Thermal correlation of the spin-½ XYZ model on the two-leg ladder at T = 16

The infinite two-leg ladder has sites A and B in each cell (x). With a bare letter meaning cell 0, the bonds of type 1 are the translates of A–A(1) and B–B(1); those of type 2 are the translates of A–B. Each site has Pauli matrices X, Y, Z, and H is the sum of −XᵢXⱼ − 2 YᵢYⱼ − 4 ZᵢZⱼ over bonds of type 1 and (1/2) XᵢXⱼ + YᵢYⱼ + 2 ZᵢZⱼ over bonds of type 2. Bound ⟨Z₁Z₂⟩, where spin 1 is on A and spin 2 is on A(1), in any equilibrium state at temperature T = 16 that has all of H's symmetries.

Bounds are rounded outwards (lower ones down, upper ones up), unless marked "about". Gaps come from the printed numbers.

In equilibrium no local operator a can lower the free energy, which gives the energy–entropy balance ⟨a†[H,a]⟩/T ≥ ⟨a†a⟩ ln(⟨a†a⟩/⟨aa†⟩). The right side is convex, and so at least its tangent (1 + t)⟨a†a⟩ − c⟨aa†⟩ whenever c ≥ eᵗ.

Number the nearby sites 3 = A(−1), 4 = B, 5 = A(2), 6 = B(1). Then [H, X₁] = 4iZ₁Y₂ + 4iZ₁Y₃ − 8iY₁Z₂ − 8iY₁Z₃ − 2iZ₁Y₄ + 4iY₁Z₄ and [H, Z₁] = 2iY₁X₂ + 2iY₁X₃ − 4iX₁Y₂ − 4iX₁Y₃ − iY₁X₄ + 2iX₁Y₄, and so on. Symmetry, with complex conjugation, reduces the averages needed below to m₁ = ⟨Z₁Z₂⟩, m₂ = ⟨X₁X₂⟩, m₃ = ⟨Y₁Y₂⟩, m₄ = ⟨Y₁Y₄⟩, m₅ = ⟨Z₁Z₄⟩, m₆ = ⟨Z₂Z₃⟩, m₇ = ⟨Z₂Z₄⟩, m₈ = ⟨X₁X₄⟩, m₉ = ⟨Y₂Y₃⟩, m₁₀ = ⟨Y₂Y₄⟩, m₁₁ = ⟨X₂X₃⟩ and m₁₂ = ⟨X₂X₄⟩. Each inequality is scaled to whole numbers.

For a lower bound:
a = X₁X₂ − Y₁Y₂ has ⟨a†a⟩ = 2 + 2m₁, ⟨aa†⟩ = 2 + 2m₁ and ⟨a†[H,a]⟩ = 32m₁ + 4m₂ + 8m₃ − 4m₄ − 16m₅ + 32m₆ − 16m₇ − 2m₈, and with t = 0, c = 1 gives 16m₁ + 2m₂ + 4m₃ − 2m₄ − 8m₅ + 16m₆ − 8m₇ − m₈ ≥ 0.
a = −iY₂ + X₁Z₂ + iY₁ − Z₁X₂ has ⟨a†a⟩ = 4 − 4m₁ − 4m₂ − 4m₃, ⟨aa†⟩ = 4 + 4m₁ + 4m₂ − 4m₃ and ⟨a†[H,a]⟩ = −40 + 72m₁ + 48m₂ + 56m₃ − 8m₄ − 16m₅ − 32m₆ + 16m₇ − 4m₈ − 16m₉ + 8m₁₀ − 8m₁₁ + 4m₁₂, and with t = 0, c = 1 gives −10 + 50m₁ + 44m₂ + 14m₃ − 2m₄ − 4m₅ − 8m₆ + 4m₇ − m₈ − 4m₉ + 2m₁₀ − 2m₁₁ + m₁₂ ≥ 0.
a = X₂ + X₁ + iY₁Z₂ + iZ₁Y₂ has ⟨a†a⟩ = 4 − 4m₁ + 4m₂ + 4m₃, ⟨aa†⟩ = 4 + 4m₁ + 4m₂ − 4m₃ and ⟨a†[H,a]⟩ = −16 + 48m₁ − 8m₂ − 8m₄ − 16m₅ − 32m₆ + 16m₇ − 4m₈ + 16m₉ − 8m₁₀ + 8m₁₁ − 4m₁₂, and with t = 1/2, c = 5/3 gives −4 + 188m₁ + 2m₂ − 152m₃ − 6m₄ − 12m₅ − 24m₆ + 12m₇ − 3m₈ + 12m₉ − 6m₁₀ + 6m₁₁ − 3m₁₂ ≥ 0.
a = −iY₂ − X₁Z₂ − iY₁ − Z₁X₂ has ⟨a†a⟩ = 4 − 4m₁ + 4m₂ + 4m₃, ⟨aa†⟩ = 4 + 4m₁ − 4m₂ + 4m₃ and ⟨a†[H,a]⟩ = −24 + 56m₁ − 16m₂ − 8m₃ − 8m₄ − 16m₅ − 32m₆ + 16m₇ − 4m₈ + 16m₉ − 8m₁₀ + 8m₁₁ − 4m₁₂, and with t = 1/2, c = 5/3 gives −10 + 194m₁ − 164m₂ + 2m₃ − 6m₄ − 12m₅ − 24m₆ + 12m₇ − 3m₈ + 12m₉ − 6m₁₀ + 6m₁₁ − 3m₁₂ ≥ 0.
Added with weights 27, 24, 3, 7, these make −322 + 3554m₁ − 32m₂ + 2m₃ − 162m₄ − 432m₅ − 81m₈ + 24m₉ − 12m₁₀ + 12m₁₁ − 6m₁₂ ≥ 0. As no m exceeds 1 in size, m₁ ≥ −441/3554, about −0.124.

For an upper bound:
a = −iY₂ + X₁Z₂ − iY₁ + Z₁X₂ has ⟨a†a⟩ = 4 + 4m₁ − 4m₂ + 4m₃, ⟨aa†⟩ = 4 − 4m₁ + 4m₂ + 4m₃ and ⟨a†[H,a]⟩ = 24 + 56m₁ − 16m₂ + 40m₃ − 8m₄ − 16m₅ + 32m₆ − 16m₇ − 4m₈ + 16m₉ − 8m₁₀ − 8m₁₁ + 4m₁₂, and with t = 3/2, c = 9/2 gives 38 − 98m₁ + 108m₂ + 42m₃ − 2m₄ − 4m₅ + 8m₆ − 4m₇ − m₈ + 4m₉ − 2m₁₀ − 2m₁₁ + m₁₂ ≥ 0.
a = −iY₂ − X₁Z₂ + iY₁ + Z₁X₂ has ⟨a†a⟩ = 4 + 4m₁ + 4m₂ − 4m₃, ⟨aa†⟩ = 4 − 4m₁ − 4m₂ − 4m₃ and ⟨a†[H,a]⟩ = 40 + 72m₁ + 48m₂ − 24m₃ − 8m₄ − 16m₅ + 32m₆ − 16m₇ − 4m₈ − 16m₉ + 8m₁₀ + 8m₁₁ − 4m₁₂, and with t = 3/2, c = 9/2 gives 42 − 94m₁ − 100m₂ − 38m₃ − 2m₄ − 4m₅ + 8m₆ − 4m₇ − m₈ − 4m₉ + 2m₁₀ + 2m₁₁ − m₁₂ ≥ 0.
Added with weights 10, 11, these make 842 − 2014m₁ − 20m₂ + 2m₃ − 42m₄ − 84m₅ + 168m₆ − 84m₇ − 21m₈ − 4m₉ + 2m₁₀ + 2m₁₁ − m₁₂ ≥ 0. As no m exceeds 1 in size, m₁ ≤ 12/19, about 0.632.

Imposing this for every a on k connected sites, at 12 equally spaced t up to ±1.1, with stationarity and positive density matrices on k + 1 sites, is a semidefinite program. Gaps are relative to a 14-site cluster's uncertified 0.24.
k | shapes of k sites | unknown averages | m₁ ≥ | m₁ ≤ | gap | time
1 | 1 | 6 | −0.568 | 1.000 | 653% | 0.3 s
2 | 2 | 12 | 0.080 | 0.463 | 160% | 0.3 s
3 | 2 | 96 | 0.158 | 0.347 | 79% | 2 s

At k = 3, the range is [−1.000, 1.000] without the balance inequalities, [0.155, 0.992] with only the negative t, [0.131, 0.350] with only the positive t, and [0.154, 0.364] with four t up to ±0.9. Leaving out stationarity gives [0.157, 0.348]. At other temperatures, with the t spaced to suit, it is [0.056, 0.068] at T = 64, [0.101, 0.146] at T = 32, [0.173, 0.739] at T = 8 and [0.109, 0.994] at T = 4.